Four estimates tested against bounds for the Bose–Hubbard model on a tetrahedron

The bonds ⟨ij⟩ are 1–2, 1–3, 1–4, 2–3, 2–4, 3–4. N bosons have H = −Σ t(bᵢ†bⱼ + bⱼ†bᵢ) + Σ U nᵢ(nᵢ − 1)/2. On which side of the lowest eigenvalue E₀ do the usual estimates from three moments of a state φ fall?
  (a) N = 5; t = 2; U = 3; φ is built from a configuration of lowest energy
  (b) N = 5; t = 3; U = −1; φ is built from a configuration of lowest energy

Bounds are rounded outwards (lower ones down, upper ones up), while estimates and Ritz values are rounded to the nearest. Percentages come from the rounded numbers as printed.

(a) Use the symmetric wavefunction ψ of the N positions, labelled by the sites' occupations. A hop from a site with n bosons then carries a factor n. No off-diagonal element is positive, so by Perron–Frobenius some ground state is nonnegative and has every symmetry. Up to the site permutations (1 2 3 4) and (1 2), the amplitudes (with their weights) are ψ₁ on 5000 (4), ψ₂ on 4100 (60), ψ₃ on 3200 (120), ψ₄ on 3110 (240), ψ₅ on 2210 (360), ψ₆ on 2111 (240). The weight w counts the configurations that share an amplitude, times N!/Π nᵢ!. H is symmetric for the squared norm Σ wψ², and ⟨H⟩ = Σ wψ(Hψ)/Σ wψ². On the amplitudes, H acts as
  (Hψ)₁ = 30ψ₁ − 30ψ₂
  (Hψ)₂ = −2ψ₁ + 14ψ₂ − 8ψ₃ − 16ψ₄
  (Hψ)₃ = −4ψ₂ + 6ψ₃ − 8ψ₄ − 12ψ₅
  (Hψ)₄ = −4ψ₂ − 4ψ₃ + 5ψ₄ − 12ψ₅ − 6ψ₆
  (Hψ)₅ = −4ψ₃ − 8ψ₄ − 4ψ₅ − 8ψ₆
  (Hψ)₆ = −6ψ₄ − 12ψ₅ − 9ψ₆

φ = (0, 0, 0, 0, 0, 1) has Hφ = (0, 0, 0, −6, −8, −9) and H²φ = (0, 96, 144, 120, 152, 213). Its means of H, H² and H³ are −2160/240, 51120/240, −1070640/240, so its energy is η = −9, with variance σ² = 132 and third central moment κ = −168. In the span of φ and Hφ, the Ritz values are η + y ± √(y² + σ²) with y = κ/(2σ²), here −106/11 ± √(49/121 + 132) ≈ −21.143, 1.870, and φ's squared overlap with the lower state is p = [1 + y/√(y² + σ²)]/2 ≈ 0.472.

For any positive ψ, the lowest level is a weighted average of the entry-by-entry ratios Hψ/ψ, as the overlap of ψ with that nonnegative ground state shows. So the least ratio is a lower bound (Barta), while ⟨H⟩ is an upper bound. ψ = (16, 27, 36, 43, 50, 60) gives Hψ = (−330, −630, −836, −997, −1168, −1398), with ratios of about −20.625, −23.33, −23.22, −23.19, −23.36, −23.3. The least gives E₀ ≥ −23.36, and ⟨H⟩ = (−21120 − 1020600 − 3611520 − 10289040 − 21024000 − 20131200)/(1024 + 43740 + 155520 + 443760 + 900000 + 864000) ≤ −23.2958.

Hence −23.36 ≤ E₀ ≤ −23.2958, a gap of 0.24% of the trial energy's depth below the best unsymmetrized configuration (at 3). Numerically (uncertified) E₀ ≈ −23.2961, so the lower bound has over 99% of the slack.

Set against that enclosure, the estimates from φ (with the Ritz values and p unrounded) are
  Weinstein, η − σ: −20.489, above E₀
  Temple, η − σ²/(β − η) with the upper Ritz value for β: −21.143, above E₀
  Davidson, which multiplies the lower Ritz value's gain on η by 2 − p: −27.550, below E₀
  connected moments, η − σ⁴/κ: 94.714, above E₀
Temple's formula has returned the lower Ritz value, an upper bound: it needs a β that is at most the second level. Weinstein's interval η ± σ always holds some level, but here not the lowest.

(b) Now
  (Hψ)₁ = −10ψ₁ − 45ψ₂
  (Hψ)₂ = −3ψ₁ − 12ψ₂ − 12ψ₃ − 24ψ₄
  (Hψ)₃ = −6ψ₂ − 13ψ₃ − 12ψ₄ − 18ψ₅
  (Hψ)₄ = −6ψ₂ − 6ψ₃ − 9ψ₄ − 18ψ₅ − 9ψ₆
  (Hψ)₅ = −6ψ₃ − 12ψ₄ − 17ψ₅ − 12ψ₆
  (Hψ)₆ = −9ψ₄ − 18ψ₅ − 19ψ₆

φ = (1, 0, 0, 0, 0, 0) has Hφ = (−10, −3, 0, 0, 0, 0) and H²φ = (235, 66, 18, 18, 0, 0). Its means of H, H² and H³ are −40/4, 940/4, −21280/4, so η = −10, with σ² = 135 and κ = −270. The Ritz values are −11 ± √(1 + 135) ≈ −22.662, 0.662, and p ≈ 0.457.

ψ = (33, 27, 24, 23, 22, 21) gives Hψ = (−1545, −1263, −1146, −1098, −1046, −1002), with ratios of about −46.82, −46.78, −47.75, −47.74, −47.55, −47.71. The least gives E₀ ≥ −191/4 = −47.75, and ⟨H⟩ = (−203940 − 2046060 − 3300480 − 6060960 − 8284320 − 5050080)/(4356 + 43740 + 69120 + 126960 + 174240 + 105840) ≤ −47.5833.

Hence −47.75 ≤ E₀ ≤ −47.5833, a gap of 0.44% of the trial energy's depth below the best unsymmetrized configuration (at −10). Numerically E₀ ≈ −47.5856, so the lower bound has 99% of the slack.

Set against that enclosure, the estimates from φ (with the Ritz values and p unrounded) are
  Weinstein: −21.619, above E₀
  Temple: −22.662, above E₀
  Davidson: −29.536, above E₀
  connected moments: 57.500, above E₀